Building a superpotential for a cored logarithmic potential in four dimensions, one function at a time

In the continuum in four dimensions, H = −∇² + V(r) (ħ = 1, mass ½), with V(r) = 50 ln(1 + r²). Bound the lowest level E with ℓ = 0 and with ℓ = 2 by factorizing H. Errors are relative to the kinetic energy.

Bounds are rounded outwards (lower ones down, upper ones up). Errors come from the printed numbers, unless stated otherwise; those marked "under" are worst cases, rounded up.

For ℓ = 0 and any φ(r), let A = d/dr − 3/(2r) + φ. On reduced radial functions H = A†A + L, where L = V + φ′ + 3φ/r − φ², so E ≥ inf L (Barta), as A†A ≥ 0. If the solution of Au = 0 has a finite norm and energy, it gives the upper bound ⟨L⟩. Maximizing inf L is a convex problem. Of 27 candidate terms, each step adds the one that does best and can be rounded and proved in interval arithmetic, with near ties going to the shorter formula. A few of the others, picked by rank, are compared with it, using unrounded and uncertified optima. The tables give each step's bounds, L at a few radii, and the time to round and prove the lower bound. Errors are measured from the middle of the node count's interval.

1. Alone, r/(4 + r²) leaves an error of 1.6%. Using r e^(−0.25r²) instead would make it 1.4 times as large, and using r/√(1 + r²) instead would make it 4.1 times as large. With φ = 25.7r/(4 + r²), L = 50 ln(1 + r²) + 102.8/(4 + r²) − 711.89r²/(4 + r²)² ≥ 25.46, tightest at r ≈ 0.59. Here u = r^(3/2) (4 + r²)^(−12.85).
2. Adding r/√(4 + r²) removes 66% of the error. That gain would be 84% as large with r e^(−r²), under 1% with 1/√r and under 1% with a constant. With φ = 18r/(4 + r²) + 3.793r/√(4 + r²), L = 50 ln(1 + r²) + 15.172/√(4 + r²) + 72/(4 + r²) − 14.386849r²/(4 + r²) − 140.341r²/(4 + r²)^(3/2) − 360r²/(4 + r²)² ≥ 25.586, tightest at r ≈ 0 and 0.69. Here u = r^(3/2) (4 + r²)⁻⁹ exp(−3.793√(4 + r²)).
3. Adding r/√(1 + r²) removes 97% of the error. That gain would be 98% as large with r/(1 + r²), 58% with e^(−0.5r) and 44% with 1/r. With φ = −1.3r/(4 + r²) + 9.54r/√(4 + r²) + 1.9699r/√(1 + r²), φ′ = 1.3(2 + r)(r − 2)/(4 + r²)² + 38.16/(4 + r²)^(3/2) + 1.9699/(1 + r²)^(3/2) and L ≥ 25.65, tightest at r ≈ 0.43 and 0.86.
4. Adding r e^(−r²) removes 94% of the error. That gain would be 95% as large with r/(1 + r²). With φ = −4r/(4 + r²) + 11.275r/√(4 + r²) + 1.4963r/√(1 + r²) + 0.279495r e^(−r²), φ′ = 4(2 + r)(r − 2)/(4 + r²)² + 45.1/(4 + r²)^(3/2) + 1.4963/(1 + r²)^(3/2) + 0.279495(1 − 2r²)e^(−r²) and L ≥ 25.65187, tightest at r ≈ 0.41 and 0.78.

A validated node count gives 25.6519944 < E < 25.6519945, with a kinetic energy near 11.7.
step | lower | error | upper | error | L(0.1) | L(0.34) | L(0.53) | L(0.76) | L(1) | time
1 | 25.46 | 1.6% | 25.6615 | 0.081% | 25.69 | 25.59 | 25.48 | 25.63 | 26.74 | 20 ms
2 | 25.586 | 0.56% | 25.6535 | 0.013% | 25.595 | 25.639 | 25.617 | 25.600 | 26.013 | 60 ms
3 | 25.65 | 0.017% | 25.6519978 | 0.000029% | 25.6582 | 25.6508 | 25.6507 | 25.6509 | 25.6560 | 0.1 s
4 | 25.65187 | 0.0011% | 25.65199450 | under 9×10⁻⁷% | 25.65295 | 25.65193 | 25.65195 | 25.65188 | 25.65248 | 0.2 s

Refitting without one term multiplies the final unrounded error by 23 (r/(4 + r²)), 100 (r/√(4 + r²)), 180 (r/√(1 + r²)) and 17 (r e^(−r²)). At step 4 the dual optimum (uncertified), the lowest-energy distribution that these terms can't rule out, puts probabilities 0.6095, 0.3843 and 0.0062 at r ≈ 0.398, 0.781 and 1.41. Its ⟨r⟩ ≈ 0.551 and ⟨V⟩ ≈ 14.0 compare with the true 0.549 and 14.0.

For ℓ = 2, L = V + φ′ + 7φ/r − φ².

1. Alone, r/(4 + r²) leaves an error of 2.5%. Using r e^(−0.25r²) instead would make it 1.6 times as large, and using r/√(1 + r²) instead would make it 2.2 times as large. With φ = 24.6r/(4 + r²), L = 50 ln(1 + r²) + 196.8/(4 + r²) − 654.36r²/(4 + r²)² ≥ 47.66, tightest at r ≈ 0.86. Here u = r^(7/2) (4 + r²)^(−12.3).
2. Adding r/√(4 + r²) removes 67% of the error. That gain would be 87% as large with r e^(−0.25r²). With φ = 13r/(4 + r²) + 5.5r/√(4 + r²), L = 50 ln(1 + r²) + 44/√(4 + r²) + 104/(4 + r²) − 30.25r²/(4 + r²) − 148.5r²/(4 + r²)^(3/2) − 195r²/(4 + r²)² ≥ 48, tightest at r ≈ 0 and 0.99. Here u = r^(7/2) (4 + r²)^(−13/2) exp(−5.5√(4 + r²)).
3. Adding r/√(1 + r²) removes 97% of the error. That gain would be 98% as large with r/(1 + r²). With φ = −3.5r/(4 + r²) + 9.58r/√(4 + r²) + 2.1174r/√(1 + r²), φ′ = 3.5(2 + r)(r − 2)/(4 + r²)² + 38.32/(4 + r²)^(3/2) + 2.1174/(1 + r²)^(3/2) and L ≥ 48.1601, tightest at r ≈ 0.67 and 1.1.

A validated node count gives 48.1643053 < E < 48.1643054, with a kinetic energy near 20.5.
step | lower | error | upper | error | L(0.4) | L(0.62) | L(0.84) | L(1.1) | L(2) | time
1 | 47.66 | 2.5% | 48.213 | 0.24% | 48.68 | 48.06 | 47.67 | 48.25 | 64.17 | 20 ms
2 | 48 | 0.80% | 48.1674 | 0.015% | 48.23 | 48.23 | 48.07 | 48.06 | 55.46 | 50 ms
3 | 48.1601 | 0.021% | 48.1643132 | 0.000038% | 48.1841 | 48.1607 | 48.1624 | 48.1606 | 48.900 | 0.2 s

At step 3 the dual optimum (uncertified), the lowest-energy distribution that these terms can't rule out, puts probabilities 0.606 and 0.394 at r ≈ 0.675 and 1.13. Its ⟨r⟩ ≈ 0.854 and ⟨V⟩ ≈ 27.6 compare with the true 0.854 and 27.6.

These factorizations alone put the excitation energy between 22.5081 and 22.5125.